Laser alignment of 2,2'-bioxazole at 10 GW/cm²

Treat 2,2'-bioxazole (SMILES c1coc(-c2ncco2)n1), with the dihedral O–C–C–O near 180°, as a rigid rotor with polarizabilities 22.02, 12.36 and 7.55 Å³ along its principal axes of inertia a, b and c (B3LYP/def2-SVPD), in a linearly polarized, nonresonant laser. With no angular momentum about the polarization, a state is a function of the polarization's direction n = (x, y, z) in that frame. In GHz, with L = −i n×∇ on the unit sphere, rounded rotational constants, a coupling of 0.3163 per Å³·GW/cm² and an isotropic shift dropped,

H = 4.83 L_x² + 0.918 L_y² + 0.771 L_z² − 45.8x² − 15.2y².

Ignoring nuclear spin, bound the ground level E, the distance δ to the lowest level that is odd under n → −n, and the alignment ⟨x²⟩. All claims are about this model, not about experiment.

Bounds, including derived ones, are rounded outwards (lower ones down, upper ones up). Percentages come from the printed numbers.

Write X = x², Y = y² and Z = z², so that X + Y + Z = 1. Since ‖(iL_x − w·yz)ψ‖² ≥ 0, L_x² ≥ w(Z − Y) − w²YZ for any real w, and cyclically for the other axes. The choices w = (−0.5, 6.38, −5.89) give

4.83 L_x² ≥ −2.415(Z − Y) − 1.2075YZ,
0.918 L_y² ≥ 5.85684(X − Z) − 37.3666392ZX,
0.771 L_z² ≥ −4.54119(Y − X) − 26.7476091XY,

so H ≥ U ≈ −35.402X − 17.3262Y − 8.2718Z − 1.2075YZ − 37.3666ZX − 26.7476XY. A quadratic on a triangle is lowest at a corner, or at a stationary point of an edge or of the inside. The corners give −35.4020, −17.3262 and −8.2718, and the stationary points −36.1030 at (0.863, 0, 0.137), −36.1048 at (0.838, 0.162, 0) and −36.1058 at (0.847, 0.102, 0.051). Hence E ≥ −36.106, where the potential alone gives −45.8.

The table shows what each square is worth, with the other w's optimized again. If the w's add to zero, U is the local energy of the exponential of a quadratic form, as in Barta's method. Slack is the distance to the best upper bound below, −35.336242717, relative to the zero-point energy 10.5.

choice | bound | slack
all three free | −36.106 | 7.3%
sum zero: (−0.496, 6.4, −5.904) | −36.107 | 7.3%
without 4.83 L_x² | −36.132 | 7.6%
without 0.918 L_y² | −39.95 | 44%
without 0.771 L_z² | −38.72 | 32%

Here the third free parameter gains almost nothing over Barta's form.

From above, |x|⁵ has ⟨x²⟩ = 11/13 and energy 1.689·25/9 − 45.8·11/13 − 15.2/13, so E ≤ −35.231, too high by 1.0% of the zero-point energy. To converge, keep the spherical harmonics of one parity up to degree J (Ritz's upper bound), and among the rest replace the potential by −45.8. That lowers H and leaves only degree J + 2 coupled, while higher degrees lie above 0.771(J + 4)(J + 5) − 45.8.

J (even, odd) | E | odd level | δ | time
0, 1 | [−46, −20] | [−43, −28] | [−23, 18] | 10 ms
2, 3 | [−39.0, −32.8] | [−36.4, −34.5] | [−3.6, 4.5] | 10 ms
4, 5 | [−35.51, −35.13] | [−35.358, −35.292] | [−0.23, 0.22] | 10 ms
6, 7 | [−35.3389, −35.3294] | [−35.3349, −35.3337] | [−0.006, 0.006] | 20 ms
8, 9 | [−35.33627, −35.33614] | [−35.334635, −35.334624] | [0.00150, 0.00165] | 20 ms
10, 11 | [−35.33624283, −35.33624207] | [−35.334632783, −35.334632734] | [0.00160928, 0.00161010] | 30 ms
12, 13 | [−35.336242722, −35.336242717] | [−35.334632778, −35.334632775] | [0.00160993, 0.00160995] | 50 ms

This passes the three squares at J = 4. Without the laser δ would be 1.689, so it is now 0.00095 of that. E is concave in the coefficient 45.8 of −x², with slope −⟨x²⟩. It is at least −34.91165 at 45.3 and −35.76136 at 46.3, and at most −35.33624 midway. So (−34.91165 + 35.33624)/0.5 ≤ ⟨x²⟩ ≤ (−35.33624 + 35.76136)/0.5, and the a axis of 2,2'-bioxazole has 0.8491 ≤ ⟨x²⟩ ≤ 0.8503. The last Ritz state has means (0.85, 0.078, 0.072) for (X, Y, Z), uncertified.

Gaps and ratios use the printed bounds unless stated. Intermediate decimals and uncertified values are each rounded from full precision.